Thermal correlation of the spin-½ Kitaev–Heisenberg model on the hyperoctagon lattice at T = 25

The infinite hyperoctagon lattice has sites A, B, C and D in each cell (x,y,z). With a bare letter meaning cell 0, the bonds of type 1 are the translates of A–B and C–D(0,1,0); those of type 2 are the translates of A–C(1,0,0) and B–D; those of type 3 are the translates of A–D(0,0,−1) and B–C. Each site has Pauli matrices X, Y, Z, and H is the sum of 3 XᵢXⱼ + YᵢYⱼ + ZᵢZⱼ over bonds of type 1, XᵢXⱼ + 3 YᵢYⱼ + ZᵢZⱼ over bonds of type 2 and XᵢXⱼ + YᵢYⱼ + 3 ZᵢZⱼ over bonds of type 3. Bound ⟨X₁X₂⟩, where spin 1 is on A and spin 2 is on B, in any equilibrium state at temperature T = 25 that has all of H's symmetries.

Bounds are rounded outwards (lower ones down, upper ones up), unless marked "about". Gaps come from the printed numbers.

In equilibrium no local operator a can lower the free energy, which gives the energy–entropy balance ⟨a†[H,a]⟩/T ≥ ⟨a†a⟩ ln(⟨a†a⟩/⟨aa†⟩). The right side is convex, and so at least its tangent (1 + t)⟨a†a⟩ − c⟨aa†⟩ whenever c ≥ eᵗ.

Number the nearby sites 3 = C(1,0,0), 4 = D(0,0,−1), 5 = D, 6 = C. Then [H, X₁] = −2iZ₁Y₂ + 2iY₁Z₂ − 6iZ₁Y₃ + 2iY₁Z₃ − 2iZ₁Y₄ + 6iY₁Z₄ and [H, Z₁] = −6iY₁X₂ + 2iX₁Y₂ − 2iY₁X₃ + 6iX₁Y₃ − 2iY₁X₄ + 2iX₁Y₄, and so on. Symmetry, with complex conjugation, reduces the averages needed below to m₁ = ⟨X₁X₂⟩, m₂ = ⟨Z₁Z₂⟩, m₃ = ⟨X₂X₃⟩ and m₄ = ⟨Z₂Z₃⟩. Each inequality is scaled to whole numbers.

For a lower bound:
a = X₁X₂ − Y₁Y₂ has ⟨a†a⟩ = 2 + 2m₂, ⟨aa†⟩ = 2 + 2m₂ and ⟨a†[H,a]⟩ = −36m₁ − 20m₂ − 24m₃ − 8m₄, and with t = 0, c = 1 gives −9m₁ − 5m₂ − 6m₃ − 2m₄ ≥ 0.
a = −Y₁Y₂ + Z₁Z₂ has ⟨a†a⟩ = 2 + 2m₁, ⟨aa†⟩ = 2 + 2m₁ and ⟨a†[H,a]⟩ = −24m₁ − 24m₂ − 16m₃, and with t = 0, c = 1 gives −3m₁ − 3m₂ − 2m₃ ≥ 0.
a = −iY₂ + X₁Z₂ − iY₁ + Z₁X₂ has ⟨a†a⟩ = 4 − 4m₁ + 8m₂, ⟨aa†⟩ = 4 + 4m₁ and ⟨a†[H,a]⟩ = 16 − 64m₁ − 32m₃ − 16m₄, and with t = 1/8, c = 17/15 gives 101 + 971m₁ − 1350m₂ − 192m₃ − 96m₄ ≥ 0.
a = −iY₂ + X₁Z₂ + iY₁ − Z₁X₂ has ⟨a†a⟩ = 4 − 4m₁ − 8m₂, ⟨aa†⟩ = 4 + 4m₁ and ⟨a†[H,a]⟩ = 32 − 80m₁ − 96m₂ + 64m₃ + 16m₄, and with t = 1/2, c = 5/3 gives 73 + 355m₁ + 306m₂ + 96m₃ + 24m₄ ≥ 0.
Added with weights 23, 118, 1, 6, these make 539 + 2540m₁ + 17m₂ + 10m₃ + 2m₄ ≥ 0. As no m exceeds 1 in size, m₁ ≥ −142/635, about −0.224.

For an upper bound:
a = −Y₁Y₂ − Z₁Z₂ has ⟨a†a⟩ = 2 − 2m₁, ⟨aa†⟩ = 2 − 2m₁ and ⟨a†[H,a]⟩ = −24m₁ − 24m₂ + 16m₃, and with t = 0, c = 1 gives −3m₁ − 3m₂ + 2m₃ ≥ 0.
a = −iY₂ − X₁Z₂ − iY₁ − Z₁X₂ has ⟨a†a⟩ = 4 + 4m₁, ⟨aa†⟩ = 4 − 4m₁ + 8m₂ and ⟨a†[H,a]⟩ = −16 − 64m₁ − 32m₂ − 16m₃, and with t = 0, c = 1 gives −2 − 33m₁ + 21m₂ − 2m₃ ≥ 0.
a = −iY₂ − X₁Z₂ + iY₁ + Z₁X₂ has ⟨a†a⟩ = 4 + 4m₁, ⟨aa†⟩ = 4 − 4m₁ − 8m₂ and ⟨a†[H,a]⟩ = −32 − 80m₁ − 32m₂ − 16m₃, and with t = −1/8, c = 23/26 gives −807 − 6655m₁ − 5432m₂ − 416m₃ ≥ 0.
Added with weights 522, 323, 1, these make −1453 − 18880m₁ − 215m₂ − 18m₃ ≥ 0. As no m exceeds 1 in size, m₁ ≤ −61/944, about −0.065.

Imposing this for every a on k connected sites, at 12 equally spaced t up to ±0.55, with stationarity and positive density matrices on k + 1 sites, is a semidefinite program. Gaps are relative to the size of a 14-site cluster's uncertified −0.12.
k | shapes of k sites | unknown averages | m₁ ≥ | m₁ ≤ | gap | time
1 | 1 | 2 | −1.000 | 0.252 | 1043% | 0.08 s
2 | 1 | 4 | −0.197 | −0.078 | 99.2% | 0.1 s
3 | 1 | 41 | −0.148 | −0.094 | 45% | 0.7 s

At k = 3, the range is [−0.578, 0.578] without the balance inequalities, [−0.219, −0.094] with only the negative t, [−0.148, −0.084] with only the positive t, and [−0.149, −0.093] with four t up to ±0.45. Leaving out stationarity changes neither end by as much as 0.001. At other temperatures, with the t spaced to suit, it is [−0.032, −0.028] at T = 100, [−0.068, −0.053] at T = 50, [−0.331, −0.147] at T = 25/2 and [−0.577, −0.188] at T = 25/4.